The minimal polynomial of five Pauli strings on two qubits

Each site has a spin ½ with Pauli matrices X, Y, Z, and a string is a product of these. Without writing a matrix, find the lowest eigenvalue E₀ of
  (a) H = X₁ + 2Z₁X₂ + X₁Z₂ − 2Z₁Z₂ + X₁Y₂
  (b) H = X₁ + Z₁X₂ + X₁Z₂ − Z₁Z₂ + 2X₁Y₂
  (c) H = −X₁ + Z₁X₂ − X₁Z₂ − Z₁Z₂ − X₁Y₂
  (d) H = X₁ − Z₁X₂ − X₁Z₂ + Z₁Z₂ − X₁Y₂

Bounds are rounded outwards (lower ones down, upper ones up). Percentages come from the rounded numbers as printed, and are rounded up.

(a) In H², only commuting pairs leave cross terms:
  2(X₁)(X₁Z₂) = 2Z₂
  2(X₁)(X₁Y₂) = 2Y₂
  2(2Z₁X₂)(X₁Z₂) = 4Y₁Y₂
  2(2Z₁X₂)(X₁Y₂) = −4Y₁Z₂
  2(−2Z₁Z₂)(X₁Y₂) = −4Y₁X₂
Multiplying on,
  H² = 11 − 4Y₁X₂ + 2Z₂ − 4Y₁Z₂ + 2Y₂ + 4Y₁Y₂
  H³ = 15X₁ + 30Z₁X₂ + 21X₁Z₂ − 26Z₁Z₂ + 29X₁Y₂ + 4Z₁Y₂ − 4Z₁ + 8X₁X₂
  H⁴ = 177 − 88Y₁X₂ + 44Z₂ − 88Y₁Z₂ + 44Y₂ + 88Y₁Y₂

Try H⁴ = a + bH + cH² + dH³. Four of the coefficients require
  Y₁X₂: −4c = −88
  Z₁Y₂: 4d = 0
  constant: a + 11c = 177
  X₁: b + 15d = 0
The only solution is a = −65, b = 0, c = 22, d = 0, and it fits every string. No lower degree works, so the eigenvalues are exactly the roots of x⁴ − 22x² + 65. The largest x² is 11 + 2√14 ≈ 18.4833, so E₀ = −√(11 + 2√14).

For comparison, take the state (unnormalized, with Z = 1 on ↑):
  7|↑↑⟩ + (−3 + i)|↑↓⟩ + (−3 − 2i)|↓↑⟩ + (−3 − 5i)|↓↓⟩ on sites 1 and 2, with ⟨X₁⟩ = −17/53, ⟨X₁Y₂⟩ = −44/53, ⟨X₁Z₂⟩ = −25/53, ⟨Z₁X₂⟩ = −40/53, ⟨Z₁Z₂⟩ = 30/53
This gives ⟨H⟩ = −17/53 + 2·(−40/53) − 25/53 − 2·(30/53) − 44/53 = −226/53 ≤ −4.2641. So −4.2993 ≤ E₀ ≤ −4.2992, and that state misses at most 0.82% of E₀.

(b) The cross terms are
  2(X₁)(X₁Z₂) = 2Z₂
  2(X₁)(2X₁Y₂) = 4Y₂
  2(Z₁X₂)(X₁Z₂) = 2Y₁Y₂
  2(Z₁X₂)(2X₁Y₂) = −4Y₁Z₂
  2(−Z₁Z₂)(2X₁Y₂) = −4Y₁X₂
Multiplying on,
  H² = 8 − 4Y₁X₂ + 2Z₂ − 4Y₁Z₂ + 4Y₂ + 2Y₁Y₂
  H³ = 18X₁ + 18Z₁X₂ + 12X₁Z₂ − 16Z₁Z₂ + 28X₁Y₂ + 4Z₁Y₂ − 2Z₁ + 2X₁X₂
  H⁴ = 120 − 64Y₁X₂ + 32Z₂ − 64Y₁Z₂ + 64Y₂ + 32Y₁Y₂

Try H⁴ = a + bH + cH² + dH³. Four of the coefficients require
  Y₁X₂: −4c = −64
  Z₁Y₂: 4d = 0
  constant: a + 8c = 120
  X₁: b + 18d = 0
The only solution is a = −8, b = 0, c = 16, d = 0, which fits every string and gives x⁴ − 16x² + 8. The largest x² is 8 + 2√14 ≈ 15.4833, so E₀ = −√(8 + 2√14).

For comparison, take the state:
  6|↑↑⟩ + (−2 + i)|↑↓⟩ + (−3 − 2i)|↓↑⟩ + (−1 − 5i)|↓↓⟩ on sites 1 and 2, with ⟨X₁⟩ = −21/40, ⟨X₁Y₂⟩ = −37/40, ⟨X₁Z₂⟩ = −3/8, ⟨Z₁X₂⟩ = −5/8, ⟨Z₁Z₂⟩ = 11/20
This gives ⟨H⟩ = −21/40 − 5/8 − 3/8 − 11/20 + 2·(−37/40) = −3.925. So −3.9349 ≤ E₀ ≤ −3.9348, and that state misses at most 0.26% of E₀.

(c) The cross terms are
  2(−X₁)(−X₁Z₂) = 2Z₂
  2(−X₁)(−X₁Y₂) = 2Y₂
  2(Z₁X₂)(−X₁Z₂) = −2Y₁Y₂
  2(Z₁X₂)(−X₁Y₂) = 2Y₁Z₂
  2(−Z₁Z₂)(−X₁Y₂) = 2Y₁X₂
Multiplying on,
  H² = 5 + 2Y₁X₂ + 2Z₂ + 2Y₁Z₂ + 2Y₂ − 2Y₁Y₂
  H³ = −9X₁ + 9Z₁X₂ − 9X₁Z₂ − 7Z₁Z₂ − 11X₁Y₂ + 2Z₁Y₂ − 2Z₁ − 2X₁X₂
  H⁴ = 45 + 20Y₁X₂ + 20Z₂ + 20Y₁Z₂ + 20Y₂ − 20Y₁Y₂

Try H⁴ = a + bH + cH² + dH³. Four of the coefficients require
  Y₁X₂: 2c = 20
  Z₁Y₂: 2d = 0
  constant: a + 5c = 45
  X₁: −b − 9d = 0
The only solution is a = −5, b = 0, c = 10, d = 0, which fits every string and gives x⁴ − 10x² + 5. The largest x² is 5 + 2√5 ≈ 9.4721, so E₀ = −√(5 + 2√5).

For comparison, take the state:
  7|↑↑⟩ + (−2 + i)|↑↓⟩ + (4 + 2i)|↓↑⟩ + (2 + 4i)|↓↓⟩ on sites 1 and 2, with ⟨X₁⟩ = ⟨X₁Z₂⟩ = 28/47, ⟨X₁Y₂⟩ = 36/47, ⟨Z₁X₂⟩ = −30/47, ⟨Z₁Z₂⟩ = 22/47
This gives ⟨H⟩ = −28/47 − 30/47 − 28/47 − 22/47 − 36/47 = −144/47 ≤ −3.0638. So −3.0777 ≤ E₀ ≤ −3.0776, and that state misses at most 0.46% of E₀.

(d) The cross terms are
  2(X₁)(−X₁Z₂) = −2Z₂
  2(X₁)(−X₁Y₂) = −2Y₂
  2(−Z₁X₂)(−X₁Z₂) = 2Y₁Y₂
  2(−Z₁X₂)(−X₁Y₂) = −2Y₁Z₂
  2(Z₁Z₂)(−X₁Y₂) = −2Y₁X₂
Multiplying on,
  H² = 5 − 2Y₁X₂ − 2Z₂ − 2Y₁Z₂ − 2Y₂ + 2Y₁Y₂
  H³ = 9X₁ − 9Z₁X₂ − 9X₁Z₂ + 7Z₁Z₂ − 11X₁Y₂ − 2Z₁Y₂ − 2Z₁ − 2X₁X₂
  H⁴ = 45 − 20Y₁X₂ − 20Z₂ − 20Y₁Z₂ − 20Y₂ + 20Y₁Y₂

Try H⁴ = a + bH + cH² + dH³. Four of the coefficients require
  Y₁X₂: −2c = −20
  Z₁Y₂: −2d = 0
  constant: a + 5c = 45
  X₁: b + 9d = 0
The only solution is a = −5, b = 0, c = 10, d = 0, which fits every string and gives x⁴ − 10x² + 5. The largest x² is 5 + 2√5 ≈ 9.4721, so E₀ = −√(5 + 2√5).

For comparison, take the state:
  (2 + i)|↑↑⟩ + 7|↑↓⟩ + (2 − 4i)|↓↑⟩ + (−4 + 2i)|↓↓⟩ on sites 1 and 2, with ⟨X₁⟩ = −28/47, ⟨X₁Y₂⟩ = 36/47, ⟨X₁Z₂⟩ = 28/47, ⟨Z₁X₂⟩ = 30/47, ⟨Z₁Z₂⟩ = −22/47
This gives ⟨H⟩ = −28/47 − 30/47 − 28/47 − 22/47 − 36/47 = −144/47 ≤ −3.0638. So −3.0777 ≤ E₀ ≤ −3.0776, and that state misses at most 0.46% of E₀.